Is there a gap in a qutrit chain with the moves 02 ↔ 21 and 11 ↔ 12?

Each site of an infinite chain has the states |0⟩, |1⟩, |2⟩, and H = Σhᵢ, where hᵢ acts on 2 consecutive sites as P₁ + P₂ + P₃, with orthogonal projectors on
P₁: 3|02⟩ − 2|21⟩
P₂: |11⟩ + 2|12⟩
P₃: |20⟩
Bound Δ, the infimum of the positive spectrum over all finite defects and domain walls between zero-energy states.

All bounds are rounded outwards (lower ones down, upper ones up). The percentage width comes from the printed bounds, as does the percentage after “at least”, which is rounded down.

Up to period 3, the repeating patterns on which no term acts are 0, 2, 01 and 001.

Upper bounds. H maps a finite defect in such patterns only to other shapes and positions of it, and any positive level among these is at least Δ. A search of hundreds of defects for low levels gave these examples:
- …222 011 000… and …222 012 000… form a closed class, which stays in place. On it 5H = [[6,2], [2,14]]. Here the lowest level is (10 − 2√5)/5 ≤ 1.106.
- …222 1 000… and …222 02 000… form a closed class, which stays in place. On it 13H = [[4,−6], [−6,35]]. Here the lowest level is (39 − √1105)/26 ≤ 0.2215.
- …000 11 000… and …000 12 000… form a closed class, which stays in place. On it 5H = [[1,2], [2,9]]. Here the lowest level is (5 − 2√5)/5 ≤ 0.1056.

On 3 sites, h₁+h₂ splits the strings on which it acts into connected classes:
002 021 022 211 212: [[45,−30,0,0,0], [−30,65,0,−30,0], [0,0,45,0,−30], [0,−30,0,33,26], [0,0,−30,26,72]]/65, characteristic polynomial x(10985x⁴ − 43940x³ + 60190x² − 32500x + 5841), eigenvalues 0, 0.380, 0.631, 1.37, 1.62
011 012: [[1,2], [2,4]]/5, eigenvalues 0, 1
020 210 (and 1 more with this spectrum): [[22,−6], [−6,4]]/13, characteristic polynomial 13x² − 26x + 4, eigenvalues (13 − 3√13)/13, (13 + 3√13)/13
102 111 112 121 122: [[45,0,0,−30,0], [0,26,26,26,0], [0,26,65,0,26], [−30,26,0,72,0], [0,0,26,0,52]]/65, characteristic polynomial x(1625x⁴ − 6500x³ + 9025x² − 5050x + 964), eigenvalues 0, 0.430, 0.652, 1.35, 1.57
110 120: [[1,2], [2,9]]/5, characteristic polynomial 5x² − 10x + 1, eigenvalues (5 − 2√5)/5, (5 + 2√5)/5
200 (and 2 more with this spectrum): 1

Lower bounds. Let εₘ be the least nonzero level of m consecutive terms with open ends. Terms more than 1 apart commute, so their products are ≥ 0, and ‖h‖ ≤ 1. Squaring the block and adding its translates, as Knabe did, then gives Δ ≥ (mεₘ − 1)/(m − 1), which no length below makes positive. More flexibly, a semidefinite program makes Σᵢⱼhᵢhⱼ/(m − |i − j|) − γΣhᵢ/m + Y⊗1 − 1⊗Y ≥ 0 on the block, where Y acts on the excited states of m − 1 terms, within each class of strings that they connect. Over all translates Y cancels and only distant products are missing, so H² ≥ γH and Δ ≥ γ.
m | largest matrix | εₘ ≥ | in the class of | unknowns in Y | γ | seconds
2 | 5 | 0.1055 | 110 | 3 | fails (≈ −0.66) | 0.01
3 | 13 | 0.00624 | 1002 | 33 | fails (≈ −0.062) | 0.03
4 | 34 | 0.00624 | 01002 | 269 | 0.0409 | 0.2
5 | 89 | 0.00624 | 001002 | 1779 | 0.0662 | 2
6 | 233 | 0.00624 | 0001002 | – | not run | 0.1

What mattered at m = 5. Each version of that inequality is limited by a worst block state (uncertified), whose products at distance 0, 1, … add up to about the best γ, in units of its energy. With Y = 0 it has ≈0, ≈0, 25, 55, 20% of its energy on successive terms (averaged over degenerate states), whereas Y forces equal shares.
version | % of its energy in the leading parts of h | products by distance | γ
Y = 0 | P₃: 48, P₂: 33, P₁: 19 | 1.000, −1.333, 0.131, ≈0, ≈0 | none
no products beyond distance 1 | P₃: 45, P₁: 36, P₂: 19 | 1.000, −1.180 | none
full | P₃: 45, P₁: 33, P₂: 22 | 1.0000, −1.0890, 0.1258, 0.0209, 0.0085 | 0.0662

So 0.0662 ≤ Δ ≤ 0.1056, a width of 37% of the upper bound. The level ε₆ ≤ 0.00625, with ≈0, ≈0, ≈0, 25, 56, 19% of its energy on successive terms (averaged over its degenerate states), lies at least 90% below Δ: the ends put it inside the bulk gap.